The anatomy of a DQG certificate for silylsilylene (H₃SiSiH), (10e, 10o)

The model geometry is Cs, with these bond lengths in Å: Si1–Si2 2.40; Si1–H1 1.53; Si2–H2, Si2–H4 1.50; Si2–H3 1.49. Angles: H3–Si2–Si1 119°, H2–Si2–Si1 108°, H1–Si1–Si2 93°. Dihedrals: H2–Si2–Si1–H1 −123°, H3–Si2–Si1–H1 0°. H is the Coulomb Hamiltonian of 10 electrons in the 10 natural orbitals of a ¹A′ CASSCF/cc-pVDZ solution, with 11 inner orbitals (9 a′, 2 a″) kept full. This finite model is defined by its integrals in double precision, and its lower bounds say nothing about the continuum.

Orbitals (Cs labels; main atomic weights):
1 (a′): σ(Si–H); Si2 3s 31%, H2/H4 1s 30%, H3 1s 18%
2 (a′): σ(Si1–H1); H1 1s 39%, Si1 3p 25%, Si2 3p 13%
3 (a″): σ(Si2–H2, Si2–H4); H2/H4 1s 57%, Si2 3p 42%
4 (a′): σ(Si1–H1, Si2–H3); Si2 3p 30%, H3 1s 25%, H2/H4 1s 21%
5 (a′): on Si1; Si1 3s 54%, Si1 3p 42%
6 (a″): Si1 3p
7 (a′): σ*(Si–H); Si2 3s 37%, H2/H4 1s 31%
8 (a′): σ*(Si1–H1); H1 1s 38%, Si1 3p 37%
9 (a″): σ*(Si2–H2, Si2–H4); Si2 3p 54%, H2/H4 1s 41%
10 (a′): σ*(Si2–H3); Si2 3p 48%, H3 1s 22%

The determinant Φ with occupations |2222200000⟩ lies at −580.1129 hartree. E is H's lowest singlet eigenvalue, in millihartree (mEh) from there, and −E will be called the correlation energy. Which spin and symmetry blocks of the D, Q and G conditions carry the lower bound, and which squares hold its slack?

Energy bounds are rounded outwards (lower ones down, upper ones up). The gaps and percentages that follow come from the printed numbers, except the channels' shares in Φ and Ψ, which are rounded to add up to 100%.

⟨H⟩ is linear in the one- and two-electron density matrices (the moments), so its minimum under conditions that every state obeys is a lower bound, here certified in interval arithmetic. The minimizing moments are called the optimum. With annihilators a, occupations n = a†a and their total N, ⟨B†B⟩ ≥ 0 for any linear combination B of monomials aa (D), a†a† (Q) or a†a (G). The moments are spin-invariant, and obey the sum rules ⟨X(N − 10)⟩ = ⟨XS_z⟩ = 0 for X = 1 or a†a. So the 10 electrons form 15 singlet and 30 triplet pairs, as do the 10 holes. The singlet operators are P(p,q) = (a_p↑a_q↓ + a_q↑a_p↓)/√2, P(p,p) = a_p↑a_p↓ and C(p,q) = (a†_p↑a_q↑ + a†_p↓a_q↓)/√2, and the triplets are represented by R(p,q) = a_p↑a_q↑ and M(p,q) = a†_p↑a_q↓. Each condition thus splits into a singlet and a triplet channel, which are matrices with a row for each operator.

Full CI (9,800 ¹A′ functions) gives a state Ψ with the leading weights |2222200000⟩ 0.919, |2222020000⟩ 0.038, |2022200200⟩ 0.0044, |1212201010⟩ 0.0037, |2202200020⟩ 0.0032, |1221201001⟩ 0.0028 and occupations 1.985, 1.979, 1.977, 1.976, 1.917, 0.081, 0.025, 0.025, 0.019, 0.017. Ψ proves E ≤ −76.89 and is numerically exact, so a lower bound's gap to that is its own slack. DQG gives E ≥ −83.11 in 2.0 s, a gap of 6.22 mEh, or 8.1% of the correlation energy.

The multipliers found write H − L = Σ w B†B, with L the bound and w ≥ 0 in mEh, up to the sum rules and the spin average. So in Φ the squares add up to −L = 83.11 mEh. These are the largest, with the leading terms of each normalized B (all such details are uncertified).
block | terms of B that annihilate Φ | its other terms | w | ⟨B†B⟩ in Φ | product
Q singlet A′ | 0.87 P†(5,5) − 0.28 P†(2,5) + 0.21 P†(4,5) + … | 0.19 P†(6,6) + … | 337 | 0.037 | 12.5
D singlet A′ | 0.85 P(8,8) + 0.41 P(8,10) + 0.24 P(7,8) + … | 0.07 P(2,2) − 0.06 P(2,4) + 0.04 P(5,5) + 0.03 P(2,5) + 0.03 P(4,4) + … | 537 | 0.013 | 6.98
G triplet A′ | 0.45 M(4,10) − 0.41 M(1,7) − 0.37 M(8,8) + … | −0.05 M(10,4) + 0.05 M(7,1) + 0.05 M(9,3) − 0.03 M(10,2) + 0.03 M(8,4) + … | 612 | 0.0095 | 5.81
G singlet A′ | 0.58 C(3,9) − 0.51 C(4,10) + 0.47 C(1,7) + … | 0.08 C(7,1) + 0.06 C(9,3) − 0.05 C(10,4) + 0.04 C(5,5) − 0.03 C(10,2) + … | 378 | 0.014 | 5.29
That is 37% of the sum.

In Ψ they add up to the gap, and the bound would be exact if every B annihilated Ψ. These are the largest there.
block | terms of B that annihilate Φ | its other terms | w | ⟨B†B⟩ in Ψ | product
G singlet A″ | 0.62 C(9,10) − 0.48 C(10,9) − 0.33 C(3,4) + … | −0.01 C(6,5) + … | 72.4 | 0.0064 | 0.463
G singlet A′ | 0.46 C(7,10) − 0.43 C(1,4) + 0.27 C(10,7) + … | −0.26 C(3,3) + 0.14 C(4,4) + 0.14 C(2,2) − 0.04 C(5,5) + … | 729 | 0.00036 | 0.262
G singlet A′ | 0.58 C(2,10) − 0.47 C(5,8) + 0.40 C(1,10) + … | 0.10 C(2,2) − 0.05 C(8,5) − 0.04 C(4,4) − 0.04 C(1,1) + 0.04 C(10,2) + … | 42.0 | 0.0062 | 0.260
G singlet A′ | 0.57 C(2,8) − 0.35 C(6,6) + 0.31 C(5,8) + … | −0.32 C(5,5) + 0.17 C(2,2) + 0.07 C(4,4) + 0.07 C(8,2) + 0.06 C(3,3) + … | 431 | 0.00059 | 0.254
That is 20% of the sum.

Each channel's share of those two sums, over all its squares before rounding, and the bound without it:
channel | rows | in Φ | in Ψ | E ≥ without it | factor on the gap
D singlet | 55 | 21% | 11% | −85.92 | ×1.45
D triplet | 45 | < 1% | 4% | −83.25 | ×1.02
Q singlet | 55 | 28% | 12% | −85.81 | ×1.43
Q triplet | 45 | < 1% | 1% | −83.13 | ×1.00
G singlet | 100 | 24% | 48% | −430 | ×56.8
G triplet | 100 | 27% | 24% | −93.43 | ×2.66

Without the G singlet, the optimum violates G, for example on orbitals 3 [σ(Si2–H2, Si2–H4)], 5 [on Si1] and 6 [Si1 3p]. Take B₁ = n₃↑, B₂ = n₅↓ and B₃ = n₆↓.
rounded mean of | Ψ | optimum
B₁†B₁ = n₃↑ | 0.988 | 0.658
B₂†B₂ = n₅↓ | 0.958 | 0.511
B₃†B₃ = n₆↓ | 0.041 | 0.502
B₁†B₂ = n₃↑n₅↓ | 0.947 | 0.500
B₁†B₃ = n₃↑n₆↓ | 0.040 | 0.492
B₂†B₃ = n₅↓n₆↓ | 0.001 | 0.017
For B = B₁ − B₂ − B₃, the last column gives ⟨B†B⟩ = 0.658 + 0.511 + 0.502 − 2×0.500 − 2×0.492 + 2×0.017 = −0.279, against 0.015 in Ψ.

Without the G triplet, the optimum violates G, for example on orbital 5 [on Si1]. For B = a†₅↑a₅↓, B†B = (1−n₅↑)n₅↓ = n₅↓ − n₅↑n₅↓ has the mean 0.001 in Ψ, but −0.006 in that optimum.

Without the D singlet, the optimum violates D, for example on orbitals 5 [on Si1], 6 [Si1 3p] and 8 [σ*(Si1–H1)]. Take B₁ = a₅↓a₅↑, B₂ = a₆↓a₆↑ and B₃ = a₈↓a₈↑.
rounded mean of | Ψ | optimum
B₁†B₁ = n₅↑n₅↓ | 0.957 | 0.951
B₂†B₂ = n₆↑n₆↓ | 0.040 | 0.037
B₃†B₃ = n₈↑n₈↓ | 0.010 | 0.011
B₁†B₂ = a†₅↑a†₅↓a₆↓a₆↑ | −0.194 | −0.195
B₁†B₃ = a†₅↑a†₅↓a₈↓a₈↑ | −0.023 | −0.059
B₂†B₃ = a†₆↑a†₆↓a₈↓a₈↑ | 0.004 | −0.012
For B = B₁ + 3B₂ + 2B₃, the last column gives ⟨B†B⟩ = 0.951 + 9×0.037 + 4×0.011 − 6×0.195 − 4×0.059 − 12×0.012 = −0.222, against 0.149 in Ψ.

Without the Q singlet, the optimum violates Q, for example on orbitals 1 [σ(Si–H)], 5 [on Si1] and 6 [Si1 3p]. Take B₁ = a†₆↑a†₆↓, B₂ = a†₅↑a†₅↓ and B₃ = a†₁↑a†₁↓.
rounded mean of | Ψ | optimum
B₁†B₁ = (1−n₆↑)(1−n₆↓) = 1 − n₆↑ − n₆↓ + n₆↑n₆↓ | 0.959 | 0.955
B₂†B₂ = (1−n₅↑)(1−n₅↓) = 1 − n₅↑ − n₅↓ + n₅↑n₅↓ | 0.040 | 0.039
B₃†B₃ = (1−n₁↑)(1−n₁↓) = 1 − n₁↑ − n₁↓ + n₁↑n₁↓ | 0.002 | 0.004
B₁†B₂ = a₆↓a₆↑a†₅↑a†₅↓ = a†₅↑a†₅↓a₆↓a₆↑ | −0.194 | −0.197
B₁†B₃ = a₆↓a₆↑a†₁↑a†₁↓ = a†₁↑a†₁↓a₆↓a₆↑ | −0.001 | −0.004
B₂†B₃ = a₅↓a₅↑a†₁↑a†₁↓ = a†₁↑a†₁↓a₅↓a₅↑ | 0.000 | −0.010
For B = B₁ + 4B₂ + 3B₃, the last column gives ⟨B†B⟩ = 0.955 + 16×0.039 + 9×0.004 − 8×0.197 − 6×0.004 − 24×0.010 = −0.225, against 0.059 in Ψ.

Dropping a single symmetry block of G gives these lower bounds, and factors on the gap.
symmetry | rows | singlet | triplet
A′ | 58 | −418 (×54.8) | −92.54 (×2.52)
A″ | 42 | −89.48 (×2.02) | −84.21 (×1.18)